A four-state model of the quadrupole moment Θ_xx of [4]radialene, bounded by hand

[4]Radialene, C₈H₈, is the planar ring C(CH₂)–C(CH₂)–C(CH₂)–C(CH₂), numbered 1 to 4 in that order, with C5 on C1, C6 on C2, C7 on C3 and C8 on C4. The ring atoms lie on a circle in the yz plane, with z pointing from its centre to C1 and numbers increasing from +z towards +y, and outside bonds are radial (120° angles within substituents). Its bonds, and their symmetric copies, are C1–C2 = 1.50, C1–C5 = 1.34 and C–H = 1.09 Å. Take the Coulomb Hamiltonian Ĥ of 8 π electrons (48 more are frozen) in 8 orbitals: π₁² π₂² π₃² π₄² of Hartree–Fock (RHF) in cc-pVDZ, and the 4 virtual π combinations closest to the STO-3G space. A is the quadrupole moment Θ_xx, ½Σq(3x² − r²) over all charges q, about the centre of nuclear charge (in ea₀²).

Keep only the RHF determinant Φ and the normalized parts π₄² → π₅² of ĤΦ, π₂ → π₆ of AΦ and π₂ π₄ → π₅ π₆ of ĤΦ. In that order, rounding defines a finite model. With rows separated by semicolons, the energy above Φ's, in 0.01 Eh, is
H = [0, 5, 0, 7; 5, 52, 0, −13; 0, 0, 50, 0; 7, −13, 0, 82],
and A = −8.752 + 0.1B, with
B = [0, 0, 56, 0; 0, 18, 0, 0; 56, 0, 8, 0; 0, 0, 0, 17].
Enclose ⟨B⟩ in the lowest eigenvector ψ of H, whose eigenvalue is E₀. Bounds are rounded outwards.

The bounds on s² and 2sΔ, and the second proof's energy U, are rounded up before they are used. Widths and the percentage come from the printed numbers.

Without its first row and column, H has Gershgorin discs that start at 52 − 13 = 39, 50 and 82 − 13 = 69. By interlacing, its second eigenvalue is at least β = 39. The discs of B give −56 ≤ B ≤ 64. A trial vector with mean energy U and variance σ² is within an angle of ψ whose sine s obeys s² ≤ σ²/(σ² + (β − U)²). If B has mean b and variance Δ² in it, splitting ψ along and across it gives b − 2sΔ − s²(b + 56) ≤ ⟨B⟩ ≤ b + 2sΔ + s²(64 − b).

Φ itself has U = b = 0, σ² = 5² + 7² = 74 and Δ² = 56² = 3136. So s² ≤ 74/(74 + 39²) ≈ 0.0464, 2sΔ ≤ 24.2, and ⟨B⟩ lies in [−27, 28].

First-order perturbation theory gives (1, −5/52, 0/50, −7/82), and 20 times that rounds to v = (20, −2, 0, −2). Then v·v = 408, Hv = (−24, 22, 0, 2) and Bv = (0, −36, 1120, −34), so U = −528/408 ≈ −1.294118, σ² = 1064/408 − U² ≈ 0.93310, b = 140/408 ≈ 0.343 and Δ² = 1256852/408 − b² ≈ 3080. So s² ≤ 0.93310/(0.93310 + 40.294²) ≈ 0.000575, 2sΔ ≤ 2.67, and ⟨B⟩ lies in [−2.4, 3.1].

Correcting each entry but the first by its residual over H_ii − U gives (20, −2 − 19.4/53.3, 0/51.3, −2 + 0.6/83.3), and 5 times that rounds to v = (100, −12, 0, −10). Then v·v = 10244, Hv = (−130, 6, 0, 36) and Bv = (0, −216, 5600, −170), so U = −13432/10244 ≈ −1.3112066, σ² = 18232/10244 − U² ≈ 0.060511, b = 4292/10244 ≈ 0.419 and Δ² = 31435556/10244 − b² ≈ 3069. So s² ≤ 0.060511/(0.060511 + 40.311²) ≈ 3.73×10⁻⁵, 2sΔ ≤ 0.677, and ⟨B⟩ lies in [−0.3, 1.1].

A second proof needs no gap. If H + λB − L is positive, its mean in ψ gives λ⟨B⟩ ≥ L − E₀ ≥ L − U, with U = −1.3112 from the last v. Each L is just under the lowest eigenvalue of H + λB, found numerically, at the best of 12 round λ of each sign. For λ = 0.005 and L = −1.31128 that matrix is [1.31128, 5, 0.28, 7; 5, 53.40128, 0, −13; 0.28, 0, 51.35128, 0; 7, −13, 0, 83.39628]. Eliminating from the last row up, exactly but shown rounded, leaves [0.723724, 6.091176, 0.28; 6.091176, 51.374811, 0; 0.28, 0, 51.35128], then [0.722197, 6.091176; 6.091176, 51.374811], and finally 0.722197 − 6.091176²/51.374811 ≈ 6×10⁻⁶. All pivots are positive, so ⟨B⟩ ≥ (−1.31128 + 1.3112)/0.005 = −0.016.

For λ = −0.005 and L = −1.31551 that matrix is [1.31551, 5, −0.28, 7; 5, 53.22551, 0, −13; −0.28, 0, 51.27551, 0; 7, −13, 0, 83.23051]. Eliminating from the last row up, exactly but shown rounded, leaves [0.726784, 6.093349, −0.28; 6.093349, 51.195005, 0; −0.28, 0, 51.27551], then [0.725255, 6.093349; 6.093349, 51.195005], and finally 0.725255 − 6.093349²/51.195005 ≈ 1×10⁻⁵. All pivots are positive, so ⟨B⟩ ≤ (−1.31551 + 1.3112)/(−0.005) = 0.862.

The second proof's interval is 1.6 times narrower than the first proof's best. Together they put ⟨B⟩ in [−0.016, 0.862], and this model's ⟨A⟩ in [−8.7536, −8.6658] ea₀². Diagonalization (uncertified) gives E₀ = −1.31189, a second eigenvalue of 48.2 against β = 39, and ⟨B⟩ = 0.422, of whose size the width is 208%. With all ¹Ag states of these orbitals, ⟨A⟩ would be −8.38; the bounds cover neither the truncation nor the rounding.